Which of these steps are valid? Checking proposed lower bounds for the ⁴P energy of K¹²⁺

In K¹²⁺, N = 7 electrons move around a fixed nucleus of charge Z = 19. In atomic units their nonrelativistic Hamiltonian is H = Σ h_i + Σ 1/r_ij, with h = −½∇² − Z/r and the second sum over the 21 pairs. We bound E, the lowest energy with total spin S = 3/2, orbital angular momentum L = 1 and even parity, in the continuum and not just in a basis set. H conserves those and the z components of S and L, so we fix them all. States and levels of H always mean those of this sector. Working is shown rounded, but the final bounds have been verified in interval arithmetic from the exact integrals. Bounds on E are rounded outwards, and other bounds may be too. Some working uses unrounded values, so its last digits may not match, and a number printed as zero may only be small.

Shells and pairs
The levels of h are −Z²/2n², which is −180.5 for the K shell (1s) and −45.125 for the L shell (2s and 2p). Call everything orthogonal to them external, or X. There h ≥ −Z²/18 = −20.1. The lowest occupation of the shells is K²L⁵, with a one-electron energy of −(13/8)Z² = −586.625. Its only ⁴P term comes from the configuration 1s² 2s 2p⁴. Call it Φ. Here are the hydrogenic pair states, with the mean number of pairs that Φ has in each.
pair | number | ⟨r₁₂⟩ | ⟨1/r₁₂⟩
1s² ¹S | 1 | 0.1151 | 11.88
1s2s ¹S | 1/2 | 0.3248 | 4.405
1s2s ³S | 3/2 | 0.3296 | 3.571
1s2p ¹P° | 2 | 0.2689 | 4.938
1s2p ³P° | 6 | 0.2832 | 4.289
2s² ¹S | 0 | 0.4455 | 2.857
2s2p ¹P° | 1/2 | 0.3540 | 3.637
2s2p ³P° | 7/2 | 0.4688 | 2.523
2p² ¹S | 1/3 | 0.3596 | 4.119
2p² ³P | 4 | 0.3799 | 3.117
2p² ¹D | 5/3 | 0.3718 | 3.518
The pairs 2s² ¹S and 2p² ¹S have the same symmetry. The element between them is 0.09935 for r₁₂.

The upper bound
Summed over the pairs, the repulsion is 11.88 + (1/2)·4.405 + (3/2)·3.571 + 2·4.938 + 6·4.289 + (1/2)·3.637 + (7/2)·2.523 + (1/3)·4.119 + 4·3.117 + (5/3)·3.518 = 85.4, so the hydrogenic state has the energy −501.2. With Z − q in place of Z in its orbitals, it has −(13/8)(Z² − q²) + 4.495(Z − q). That is least at q = 1.38, and gives E ≤ −504.3. Hydrogenic orbitals with the separate charges 18.6 for 1s, 17.3 for 2s and 16 for 2p, made orthogonal in order of n, give E ≤ −506.5.

A valid lower bound to start from
Bazley's inequality says that 1/r₁₂ ≥ Π(Π r₁₂ Π)⁻¹Π for any projector Π on pair states. For each pair we may choose Π according to where the other electrons are, since that commutes with everything that acts on the pair. Take Π to project on the KK, KL or LL pair states, whichever makes the number of K electrons 2. The resulting Hamiltonian conserves the occupation of the shells. With two K electrons, each pair within the K and L shells keeps a repulsion of 1/⟨r₁₂⟩. The exception is 2s² ¹S with 2p² ¹S, whose 2 × 2 matrix has to be inverted. That gives them 2.392 and 2.964, with −0.6609 between them. All other pairs keep nothing.

Φ keeps a repulsion of 8.686 + (1/2)·3.079 + (3/2)·3.034 + 2·3.719 + 6·3.531 + (1/2)·2.825 + (7/2)·2.133 + (1/3)·2.964 + 4·2.632 + (5/3)·2.690 = 68.3, which gives an energy of −518.3. Each other occupation that occurs in the sector has a floor under its energy.
occupation | one-electron energy ≥ | lowest term | repulsion kept | floor
K²L⁴X | −561.6 | 1s² 2s² 2p² with 1s² 2p⁴ ³P | 49.4 | −512.2
K²L³X² | −536.5 | 1s² 2s² 2p with 1s² 2p³ ²P° | 34.9 | −501.5
Of the remaining occupations that symmetry doesn't rule out, K²L²X³ has the lowest floor, −488.3.
So −518.4 ≤ E ≤ −506.5. Here, as exercises, are some proposals for other steps that a proof might take. We set them knowing the answers, and any of them may be wrong on purpose. An operator inequality has to hold in every state, so one test function can refute it, but only an argument can confirm it.

Proposal 1
Suppose that an outer electron feels the screening potential 6/(r + 0.079). Make its levels exactly solvable, with 6/(r + 0.079) ≥ 3.6/r − 0.028/r².
Check: Multiplied by r²(r + 0.079), this says that 2.40r² − 0.256r + 0.00221 ≥ 0. That needs 0.256 to be at most 2√(2.40·0.00221) = 0.146. So the step is false. At r = 0.0534 the two sides are 45.3 and 57.6.

Proposal 2
Give both ψ = 2s2p ¹P° and the excited pair ψ′ = 2s3p ¹P° some repulsion, with 1/r₁₂ ≥ 2.75|ψ⟩⟨ψ| + 1.3|ψ′⟩⟨ψ′|.
Check: The mean distances are 0.3540 and 0.7193, whose inverses are 2.82 and 1.39, so each term would be valid alone. But the two states have the same symmetry, and r₁₂ has an element of size 0.0448 between them. The sum is valid exactly if the 2 × 2 matrix of r₁₂ is at most diag(1/2.75, 1/1.3). The diagonal margins are 0.00961 and 0.0499, and their geometric mean, 0.0219, has to be at least that element. So the step is false. The second coefficient would have to come down to 1/(0.7193 + 0.0448²/0.00961) = 1.08.

Proposal 3
Use Onsager's inequality, Σ 1/r_ij ≥ Σ (w∗σ)(r_i) − ½∫σ(w∗σ) − Nw(0)/2 for any charge σ, with w(r) = (1 − r/0.296)/0.074 for r < 0.296, and 0 beyond.
Check: This w is at most 1/r. The argument also needs the w-energy of the electrons minus σ to be nonnegative, so the Fourier transform of w must be nonnegative. Its transform is a positive multiple of (2 − 2 cos u − u sin u)/u⁴, where u = 0.296k. That is negative at k = 26, so the argument is false.

Proposal 4
Keep part of the repulsion in all the other pair states too. With ψ = 1s2s ¹S, V = 1/r₁₂ and Q = 1 − |ψ⟩⟨ψ|, use V ≥ 3.08|ψ⟩⟨ψ| + 0.5QVQ.
Check: Bazley's loss Δ = 4.405 − 1/0.3248 = 1.33 is a Schur complement: it is what the coupling QVψ costs when all of QVQ is there to resist it. With only 0.5 of QVQ left, the cost is Δ/0.5 = 2.65, and it is reached by f = [1 + c(r₁₂ − ⟨r₁₂⟩)]ψ with c = 1/(0.5⟨r₁₂⟩) = 6.16. So ψ can keep up to 1.754, and the step is false.

Proposal 5
Use the screened 2p orbitals of charge 16, with projector p, in place of the hydrogenic ones. For l = 1, bound the one-electron operator by h ≥ −44.00p − 33(1 − p).
Check: In the screened orbital itself ⟨h⟩ = −44.00, so no harm shows there. But h couples it to other orbitals. Its squared overlap with the true 2p is [4·16·19/35²]⁵ = 0.9638. In the true orbital the left side is −45.12, and the right side is −44.00·0.9638 − 33·0.0362 = −43.60. So the step is false. To find a valid coefficient, note that h + 33 has one negative level with l = 1, and that the next level of h is −20.06. So the mean of its inverse in the screened orbital is at most G = −0.9638/12.12 + 0.0362/12.94 = −0.07669. Since that is negative, h + 33 ≥ p/G. Any coefficient of p up to −33 + 1/G = −46.04 is therefore valid.

Proposal 6
Use a mean field. Let σ be 2/3 of the spherically averaged density of Φ, and U its potential. Since Coulomb energies are positive, Σ 1/r_ij ≥ Σ U(r_i) − ½∫σU.
Check: The whole density has the classical energy J = 110. So in Φ the right side has the mean (2·2/3 − 4/9)J = 97.8, and the left side 85.4. So the step is false. The positive quantity includes each electron's energy with itself, which is infinite for a point. Onsager's repair spreads each electron over a sphere of radius a, averages U over it, and subtracts N/2a.